A donor in a parabolic dot and a tilted magnetic field

The dot has frequency 0.5 along an axis at sin²θ = 0.64 to z, and 0.25 across it, and B = 0.5 lies along z. In effective atomic units and without spin, H = ½(p + A)² + 0.09125x² + 0.03125y² + 0.065z² + 0.09xz − 1/r, with A = (−0.25y, 0.25x, 0). Enclose E, the lowest level with odd parity under inversion, in the 3D continuum.

Bounds, including intermediate ones, are rounded outwards (lower ones down, upper ones up). Gaps and percentages come from the printed numbers.

Expanded, H = H₀ − 1/r with H₀ = ½p² + 0.1225x² + 0.0625y² + 0.065z² + 0.09xz + 0.25L_z. Its normal modes have Ω⁶ − 0.625Ω⁴ + 0.067656Ω² − 1/1024 = 0, or Ω = 0.13056, 0.34147 and 0.70096, with one quantum of 0.13056 for the odd parity. So its spectrum in the sector starts at E₀ ≈ 0.7171.

By the diamagnetic inequality, 0.4(p + A)² − 1/r ≥ −0.5/0.8. The rest of H is at least 0.3155, so E ≥ −0.3095. Giving 0.205p² to the attraction puts its level n = 2 at −0.125/0.41. Then H₀ − 0.205p² has Ω⁶ − 0.42Ω⁴ + 0.024435Ω² − 3.9078e-5 = 0, or Ω = 0.04057, 0.2602 and 0.5921, with one quantum of 0.04057 for the odd parity, so it's at least 0.4870. Together, E ≥ 0.1821. From above, the trial function r e^(−λr) with nℓ, m = 2p, −1 has ⟨H⟩ = 0.5λ² − 0.5λ − 0.25 + 0.6525/λ², and λ = 1.2 gives E ≤ 0.3232.

To prove E ≥ ε, show that H − ε has no negative eigenvalue. For a share t of the kinetic energy, write H − ε = [t(p² + λ²)/2 − 1/r] + W. The bracket is diagonal in the Sturmians, which are Coulomb functions with the common exponent λ and ⟨1/r⟩ = 1. Its entries are tλn − 1, with n = radial nodes + ℓ + 1, so only the first few are negative. If W ≥ 0, then W ≥ WP(PWP)⁻¹PW for any projector P (Aronszajn), and with P on a few Sturmians that leaves a finite matrix.

Now P takes all Sturmians with n ≤ N. The upper bound is Rayleigh–Ritz's in the same shells, with its own λ, and both are checked in interval arithmetic.
N | functions | λ | t | lower | upper | gap/binding | seconds, given λ
2 | 3 | 1.4 | 0.33 | 0.2156 | 0.300 | 0.17 | 0.04
3 | 6 | 1.8 | 0.232 | 0.2206 | 0.258 | 0.076 | 0.04
4 | 16 | 1.5 | 0.298 | 0.2232 | 0.2349 | 0.024 | 0.05
6 | 47 | 2 | 0.1959 | 0.22491 | 0.22617 | 0.0026 | 0.1
8 | 104 | 2.5 | 0.1355 | 0.225245 | 0.225380 | 2.7e-4 | 0.3
11 | 250 | 2.5 | 0.1355 | 0.2253166 | 0.22532217 | 1.1e-5 | 2
14 | 511 | 3 | 0.09842 | 0.225321297 | 0.225321389 | 1.9e-7 | 9
With E₀ ≈ 0.7170529041, the binding energy obeys 0.491731515 ≤ E₀ − E ≤ 0.491731608, and relative gaps use its lower end. The earlier lower bounds fall short of the best upper one by 109% (diamagnetic inequality) and 8.8% (shared kinetic energy).

Keeping only the lowest angular momenta, at N = 11 and the same λ, with t searched afresh:
max ℓ | its weight in ψ at N = 14 (uncertified) | lower | upper
1 | 0.9743 | 0.2228 | 0.245
3 | 0.0249 | 0.22522 | 0.2264
5 | 7.7e-4 | 0.225292 | 0.225371
7 | 2.6e-5 | 0.2253135 | 0.2253243

The best Ritz function's moments (uncertified), with the first trial's in brackets, are ⟨1/r⟩ ≈ 0.545 (0.600), ⟨x²⟩ ≈ 1.55 (2.08), ⟨y²⟩ ≈ 2.31 (2.08), ⟨z²⟩ ≈ 1.33 (1.04), ⟨xz⟩ ≈ −0.573 (0) and ⟨L_z⟩ ≈ −0.963 (−1.00).

Other levels, bounded the same way:
sector | level | lower | upper | level − E ≥ | ≤
even ℓ | 1 | −0.32757 | −0.32755 | −0.55290 | −0.55287

The sector's lowest level of H + gz² is concave in g, and its slope is the mean ⟨z²⟩. So the chords between lower bounds at ±g and E ≤ 0.225321389 enclose that mean.
g | lower at g | lower at −g | mean ≥ | ≤
0.009 | 0.236814129 | 0.212689182 | 1.27 | 1.41
0.0009 | 0.226516251 | 0.224115049 | 1.327 | 1.341
0.00009 | 0.225441284 | 0.225201165 | 1.3321 | 1.3359